Free energy of the spin-½ Kitaev–Heisenberg model on the honeycomb lattice at T = 5

The infinite honeycomb lattice has sites A and B in each cell (x,y). With a bare letter meaning cell 0, the bonds of type 1 are the translates of A–B; those of type 2 are the translates of A–B(−1,0); those of type 3 are the translates of A–B(0,−1). Each site has Pauli matrices X, Y, Z, and H is the sum of 3 XᵢXⱼ + YᵢYⱼ + ZᵢZⱼ over bonds of type 1, XᵢXⱼ + 3 YᵢYⱼ + ZᵢZⱼ over bonds of type 2 and XᵢXⱼ + YᵢYⱼ + 3 ZᵢZⱼ over bonds of type 3. Bound f = −T ln tr e^(−H/T) per site.

Bounds are rounded outwards (lower ones down, upper ones up). Gaps and their scale Δ come from the printed numbers, and Δ is rounded up.

Cover the lattice with copies of a tile of N sites. The product of their Gibbs states gives Nf ≤ −T ln tr e^(−H_tile/T) + ⟨cut bonds⟩ (Gibbs–Bogoliubov). For a lower bound, put bonds related by H's symmetries in one class, and divide each coupling in the tile by the share of its class that the tiles keep. H is then the mean of that tiling's symmetric images, and as f is concave in H, Nf is at least the scaled tile's free energy.

The tile 1 = A, 2 = B has these levels.
even number of ↓: on ↑↑, ↓↓, [1, 2; 2, 1] gives −1, 3
odd number of ↓: on ↑↓, ↓↑, [−1, 4; 4, −1] gives −5, 3
The trace is e^(1) + e^(1/5) + 2e^(−3/5) ≈ 5.0373, and the cut bonds average zero, so f ≤ −4.0421. Scaling 1–2 by 3 makes the trace e^(3) + e^(3/5) + 2e^(−9/5) ≈ 22.238, so f ≥ −7.7546.

The tile 1 = B(0,−1), 2 = A, 3 = B, 4 = A(0,1), repeated by (1,0) and (0,2), has these levels.
even number of ↓: the characteristic polynomial has the factor E⁴ − 110E² + 216E + 1429, and the levels are −10.852, −1 − 2√13, 1 − 2√10, −2.831, −1 + 2√13, 6.295, 1 + 2√10, 7.388
odd number of ↓: −3 − 2√2, −1 − 2√5, 1 − 2√2, −3 + 2√2, 1, −1 + 2√5, 1 + 2√2, 5
With them unrounded, the trace is e^(2.17) + e^(1.64) + e^(1.17) + e^(1.09) + e^(1.06) + … ≈ 30.446, so f ≤ −4.2699. Scaling 1–2, 2–3, 3–4 by 2 makes the trace e^(4.34) + e^(3.28) + e^(2.33) + e^(2.19) + e^(2.13) + … ≈ 138.9, so f ≥ −6.1672.

These are the bounds from the most compact tiles found, with times that leave out that search.
N | bonds kept | f ≥ | f ≤ | time
2 | 1 of 3 | −7.7546 | −4.0421 | <0.01 s
4 | 3 of 6 | −6.1672 | −4.2699 | <0.01 s
6 | 6 of 9 | −5.5780 | −4.5047 | 0.01 s
10 | 11 of 15 | −5.3827 | −4.5836 | 0.5 s

Now order the sites by y, then x, then letter. Give each a shield, a few earlier sites, and let h be its bonds to earlier sites. By strong subadditivity, f is at least the mean over sites of ⟨h⟩ − T[S(site and shield) − S(shield)]. Each term alone is at least −T ln λmax(R), where R is e^(−h/T) traced over the site.
A has the earlier neighbours B(−1,0), B(0,−1), and R has eigenvalues 2.289, 3.219 (×2), 3.637. Its shield then grows by B(1,−1), B(2,−1), B(3,−1).
B has the earlier neighbour A, and R = 2.519. Its shield then grows by B(1,−1), B(−1,0), B(2,−1), B(3,−1).
So −(5/2) ln(3.637 × 2.519) gives f ≥ −5.54. The Markov entropy decomposition instead minimizes that mean over density matrices that agree wherever their images under H's symmetries overlap, with shields grown to k sites. Its gap to the best tiling's f ≤ −4.5836 is given relative to Δ = 1.61, the most that the best lower bound lets f lie below −T ln 2.
k | unknown averages | f ≥ | gap/Δ | time
1 | 4 | −5.2471 | 41% | 0.06 s
2 | 6 | −5.1399 | 35% | 0.06 s
3 | 29 | −5.0739 | 30% | 0.1 s
4 | 184 | −5.0706 | 30% | 0.4 s
5 | 865 | −5.0706 | 30% | 5 s

These are some uncertified averages in the density matrices that attain those bounds, with a dash where none of them holds the sites.
average | k = 1 | k = 2 | k = 5
⟨XX⟩ on A, B | −0.512 | −0.516 | −0.487
⟨YY⟩ on A, B | −0.359 | −0.293 | −0.263
⟨XX⟩ on B(−1,0), B(0,−1) | 0.251 | 0.123 | 0.049
⟨XX⟩ on A, B(1,−1) | – | −0.234 | −0.038

For comparison, the high-temperature series −T ln 2 − (33/4)T⁻¹ − (9/2)T⁻² + (491/8)T⁻³ is no bound. It is set beside the bounds on f here.
T | k = 4 ≥ | tiles ≤ | series
20 | −14.284 | −14.169 | −14.279
10 | −7.773 | −7.537 | −7.740
5 | −5.071 | −4.583 | −4.805
5/2 | −4.391 | −3.507 | −1.825
5/4 | −4.450 | −3.233 | 21.078